An exciton in one subband of a thick well

The attraction v is the mean of 1/√(r² + z²) over a Gaussian separation z with standard deviation w = 0.5. In excitonic units the relative motion in the continuum plane has H = −½∇² + V, with V = −v. Enclose E, the lowest level with angular momentum m = 2.

Bounds are rounded outwards (lower ones down, upper ones up), and coefficients so as to lower each tangent and raise the parabola. Gaps and percentages come from the printed numbers.

On radial functions, with measure r dr, H = −½(d²/dr² + (1/r)d/dr) + 2/r² + V. Near 0, v ≈ 1.596 ln(1.060/r), and far out v ≈ 1/r − 0.125/r³. Since V ≥ −1/r, the Coulomb level with no nodes, n = 5/2, gives E ≥ −1²/(2·2.5²) = −2/25. V is convex in 1/r, so it lies above its tangent at r = 6.4, −0.001 − 0.9911/r. Hence E ≥ −0.001 − 0.9911²/(2·2.5²) ≥ −0.0796. V is concave in r², so it lies below the parabola −0.1662 + 0.0006828r² that touches at r = 9. Its frequency is ω = √0.0013656, so E ≤ −0.1662 + 3ω ≤ −0.0553.

The positive function ψ = r² (r + 1.1)^(0.022) exp(−0.4r) has
  Hψ/ψ = V − 0.08 + 0.95/r + 0.0588/(r + 1.1) + 0.010758/(r + 1.1)².
Interval arithmetic shows that this exceeds −0.0803 everywhere, so by Barta's theorem E does too.
Some values, each from the unrounded v:
r | r·v | V | tangent | parabola | Hψ/ψ
0.2 | 0.554 | −2.77 | −4.96 | −0.166 | 1.95
0.8 | 0.881 | −1.10 | −1.24 | −0.166 | 0.0403
2 | 0.972 | −0.486 | −0.497 | −0.163 | −0.0711
4 | 0.992 | −0.248 | −0.249 | −0.155 | −0.0787
6 | 0.997 | −0.166 | −0.166 | −0.142 | −0.0793
8 | 0.998 | −0.125 | −0.125 | −0.123 | −0.0794
10 | 0.999 | −0.0999 | −0.100 | −0.0979 | −0.0795
20 | 1.00 | −0.0500 | −0.0506 | 0.107 | −0.0797
40 | 1.00 | −0.0250 | −0.0258 | 0.926 | −0.0798

Temple's E ≥ ⟨H⟩ − variance/(ρ − ⟨H⟩) needs a floor ρ under all but one level of m = 2. The tangent at r = 12, with n = 7/2, gives −0.00015 − 0.9975²/(2·3.5²) ≥ −0.04077. That is used as ρ. The trial φ = r² (1 + 0.53r)exp(−0.53r) has Hφ = r² (0.8427 − 0.0744385r)exp(−0.53r) + Vφ, so ⟨H⟩ ≈ 0.08427 − 0.16262 = −0.07835, the first term being kinetic, with variance 1.63e-4. Subtracting 1.63e-4/0.0376 gives E ≥ −0.0827.

Lehmann's and Ritz's bounds from r² (1 + αr)exp(−αr), with a geometric sequence of α chosen afresh in each row. The moments (uncertified) are Ritz's, and the variance is that of the mixture with the highest Temple bound. Gaps are relative to the binding at the best upper bound.
functions | first α | ratio | ⟨r⟩ | ⟨v⟩ | variance | lower | upper | gap/binding | seconds, given the α
1 | 0.53 | – | 7.12 | 0.163 | 1.6e-4 | −0.0827 | −0.0783 | 0.056 | 0.007
2 | 0.46 | 2 | 7.68 | 0.155 | 1.1e-5 | −0.07932 | −0.07902 | 0.0038 | 0.01
3 | 0.46 | 2 | 7.68 | 0.155 | 6.8e-6 | −0.07917 | −0.07902 | 0.0019 | 0.01
5 | 0.3 | 1.5 | 7.61 | 0.156 | 3.2e-6 | −0.079070 | −0.079052 | 2.3e-4 | 0.02
8 | 0.3 | 1.5 | 7.61 | 0.156 | 3.0e-8 | −0.07905303 | −0.07905292 | 1.4e-6 | 0.02
12 | 0.3 | 1.3 | 7.61 | 0.156 | 1.4e-9 | −0.079052946 | −0.079052934 | 1.5e-7 | 0.03

So −0.079052946 ≤ E ≤ −0.079052934. Half of the variance comes from r < 1.8 with one function, and from r < 23 with 12. Relative to the binding energy, the earlier lower bounds fall short of the best upper one by 1.2% (Coulomb), 0.69% (tangent) and 1.6% (Barta).

Varying w:
w | tangent | parabola | lower | upper
0.175 | −0.0801 | −0.0555 | −0.079874 | −0.079872
0.35 | −0.0798 | −0.0554 | −0.079512 | −0.079511
0.5 | −0.0796 | −0.0553 | −0.079053 | −0.079052
0.7 | −0.0791 | −0.0551 | −0.078280 | −0.078279
1.4 | −0.0767 | −0.0543 | −0.074813 | −0.074812